Density-matrix bounds for CsO as its bond stretches, (5e, 7o)

The bond length is set to r = 2.2, 2.56, 3.1, 3.7 and 4.4 Å. At each point H is the Coulomb Hamiltonian of 5 electrons in the 7 natural orbitals of a ²B₂ CASSCF/def2-SVP (core potential on Cs) solution, with 6 inner orbitals (4 a₁, 1 b₁, 1 b₂) kept full. This finite model is defined by its integrals in double precision, and its lower bounds say nothing about the continuum.

Orbitals at 2.56 Å (C2v labels; main atomic weights; outer means beyond the valence shells):
1 (a₁): σ on O; O 2p 78%, O 2s 18%
2 (b₁), 3 (b₂): O 2pπ
4 (b₁): outer O pπ
5 (a₁): outer O pσ
6 (b₂): outer O pπ
7 (a₁): outer O d

E(r) is H's lowest doublet eigenvalue, in millihartree (mEh) from −94.600 hartree. The correlation energy will mean its depth below Φ, the high-spin determinant of these orbitals with most weight in that state. How do the lower bounds hold up along this path, and what do they prove about its shape?

Energy bounds are rounded outwards (lower ones down, upper ones up). The gaps and percentages that follow come from the printed numbers.

⟨H⟩ is linear in the one- and two-electron density matrices (the moments), so its minimum under conditions that every state obeys is a lower bound, here certified in interval arithmetic. The minimizing moments are called the optimum. With annihilators a, occupations n = a†a and their total N, ⟨B†B⟩ ≥ 0 for any linear combination B of monomials aa (D), a†a† (Q) or a†a (G). For aaa (T1) or a†aa (T2), the three-electron terms cancel in ⟨B†B + BB†⟩ ≥ 0. With S_z = S = 1/2, the sum rules are ⟨X(N↑ − 3)⟩ = ⟨X(N↓ − 2)⟩ = ⟨XS₊⟩ = 0 for X = 1 or a†a.

Full CI gives the trial state Ψ (²B₂), which is numerically exact, so the gaps below are the lower bounds' own slack.
r | natural occupations | weight of Φ | correlation energy | E ≤
2.2 Å | 1.98 1.98 0.99 0.02 0.02 0.01 0.00 | 0.97 | 68.5 | −38.587
2.56 Å | 1.98 1.98 0.99 0.02 0.02 0.01 0.00 | 0.97 | 71.1 | −71.258
3.1 Å | 1.98 1.97 0.99 0.03 0.02 0.01 0.00 | 0.97 | 74.0 | −56.957
3.7 Å | 1.98 1.97 0.99 0.03 0.02 0.01 0.00 | 0.97 | 75.1 | −24.961
4.4 Å | 1.98 1.96 0.99 0.04 0.02 0.01 0.00 | 0.97 | 76.5 | 6.593

Lower bounds, with each gap as a share of the correlation energy:
r | DQ | DQG | DQG+T1 | DQG+T1+T2
2.2 Å | −279 (351%) | −43.58 (7.3%) | −41.47 (4.2%) | −38.729 (0.21%)
2.56 Å | −319 (348%) | −76.36 (7.2%) | −74.24 (4.2%) | −71.422 (0.23%)
3.1 Å | −314 (347%) | −61.93 (6.7%) | −59.91 (4.0%) | −57.147 (0.26%)
3.7 Å | −284 (345%) | −29.85 (6.5%) | −27.90 (3.9%) | −25.158 (0.26%)
4.4 Å | −252 (338%) | 1.64 (6.5%) | 3.61 (3.9%) | 6.398 (0.25%)
mean seconds | 0.1 | 0.2 | 0.4 | 2.8

Next is the DQG optimum, uncertified. An eigenvalue is the least value of a condition's mean square over B with coefficients of norm 1 (– if above −10⁻⁵). At every point another doublet is so close that the optimum may resemble a mixture of states.
r | DQG gap | largest difference from Ψ's occupations | T1 eigenvalue | T2 eigenvalue | gap closed by T1
2.2 Å | 4.993 | 0.21 | −0.0029 | −0.0035 | 42%
2.56 Å | 5.102 | 0.22 | −0.0032 | −0.0038 | 42%
3.1 Å | 4.973 | 0.21 | −0.0034 | −0.0040 | 41%
3.7 Å | 4.889 | 0.22 | −0.0035 | −0.0041 | 40%
4.4 Å | 4.953 | 0.24 | −0.0038 | −0.0043 | 40%

At 2.56 Å, where the DQG gap is largest in mEh, Ψ has the leading weights |2210000⟩ 0.973, |1111100⟩ 0.0073, |2012000⟩ 0.0050 (digits are occupations of that point's natural orbitals, in order). The DQG optimum violates T1, for example on orbitals 2, 3 [O 2pπ] and 4 [outer O pπ]. Take B₁ = a₄↓a₄↑a₃↓ and B₂ = a₃↓a₂↓a₂↑ (braces are anticommutators).
rounded mean of | Ψ | DQG
{B₁†, B₁} = n₃↓n₄↑n₄↓ + (1−n₃↓)(1−n₄↑)(1−n₄↓) = 1 − n₃↓ − n₄↑ − n₄↓ + n₃↓n₄↑ + n₃↓n₄↓ + n₄↑n₄↓ | 0.9819 | 0.7718
{B₂†, B₂} = n₂↑n₂↓n₃↓ + (1−n₂↑)(1−n₂↓)(1−n₃↓) | 0.0066 | 0.0044
{B₁†, B₂} = [n₃↓ + (1−n₃↓)]a†₄↑a†₄↓a₂↓a₂↑ = a†₄↑a†₄↓a₂↓a₂↑ | −0.0712 | −0.0650
In the last column the cross term's size exceeds the Cauchy–Schwarz limit √(0.7718×0.0044) = 0.0583. For B = B₁ + 10B₂, ⟨B†B + BB†⟩ = 0.7718 + 100×0.0044 − 20×0.0650 = −0.0882, against 0.2179 in Ψ. Alone, this 2×2 block gives E ≥ −76.34, closing 0.4% of the gap.

That optimum also violates T2, for example on orbitals 1 [σ on O], 2 [O 2pπ] and 5 [outer O pσ]. For B = a†₂↑a₅↓a₁↓, {B†, B} = n₁↓(1−n₂↑)n₅↓ + (1−n₁↓)n₂↑(1−n₅↓) = n₂↑ − n₁↓n₂↑ + n₁↓n₅↓ − n₂↑n₅↓ has the mean 0.0012 in Ψ, but −0.0009 in that optimum. Alone, this inequality gains next to nothing.

At 4.4 Å, Ψ has the leading weights |2210000⟩ 0.965, |2012000⟩ 0.011, |1111100⟩ 0.0089. The DQG optimum violates T1, for example on orbitals 1, 3 [O 2pπ] and 5, 6 [outer O pπ]. Take B₁ = a₆↑a₅↓a₃↓, B₂ = a₆↓a₆↑a₁↓ and B₃ = a₃↓a₃↑a₁↓.
rounded mean of | Ψ | DQG
{B₁†, B₁} = n₃↓n₅↓n₆↑ + (1−n₃↓)(1−n₅↓)(1−n₆↑) = 1 − n₃↓ − n₅↓ − n₆↑ + n₃↓n₅↓ + n₃↓n₆↑ + n₅↓n₆↑ | 0.9825 | 0.7440
{B₂†, B₂} = n₁↓n₆↑n₆↓ + (1−n₁↓)(1−n₆↑)(1−n₆↓) | 0.0096 | 0.2487
{B₃†, B₃} = n₁↓n₃↑n₃↓ + (1−n₁↓)(1−n₃↑)(1−n₃↓) | 0.0022 | 0.0020
{B₁†, B₂} = −[n₆↑ + (1−n₆↑)]a†₃↓a†₅↓a₆↓a₁↓ = −a†₃↓a†₅↓a₆↓a₁↓ | 0.0000 | 0.0011
{B₁†, B₃} = [n₃↓ + (1−n₃↓)]a†₅↓a†₆↑a₃↑a₁↓ = a†₅↓a†₆↑a₃↑a₁↓ | −0.0437 | −0.0384
{B₂†, B₃} = [n₁↓ + (1−n₁↓)]a†₆↑a†₆↓a₃↓a₃↑ = a†₆↑a†₆↓a₃↓a₃↑ | 0.0000 | −0.0197
For B = B₁ + B₂ + 13B₃, the last column gives ⟨B†B + BB†⟩ = 0.7440 + 0.2487 + 169×0.0020 + 2×0.0011 − 26×0.0384 − 26×0.0197 = −0.1777, against 0.2277 in Ψ. Alone, this 3×3 block gains next to nothing.

One point's lower bound and another's upper bound enclose E(4.4 Å) − E(2.56 Å), which the trial energies put at 77.851.
conditions | at least | at most | width over that
DQG | 1.64 − (−71.258) = 72.898 | 6.593 − (−76.36) = 82.953 | 13%
DQG+T1 | 3.61 − (−71.258) = 74.868 | 6.593 − (−74.24) = 80.833 | 7.7%
DQG+T1+T2 | 6.398 − (−71.258) = 77.656 | 6.593 − (−71.422) = 78.015 | 0.46%
DQG proves that 2.56 Å is the lowest of these points in this orbital space, whereas DQ cannot rule out 2.2 Å, 3.1 Å, 3.7 Å or 4.4 Å.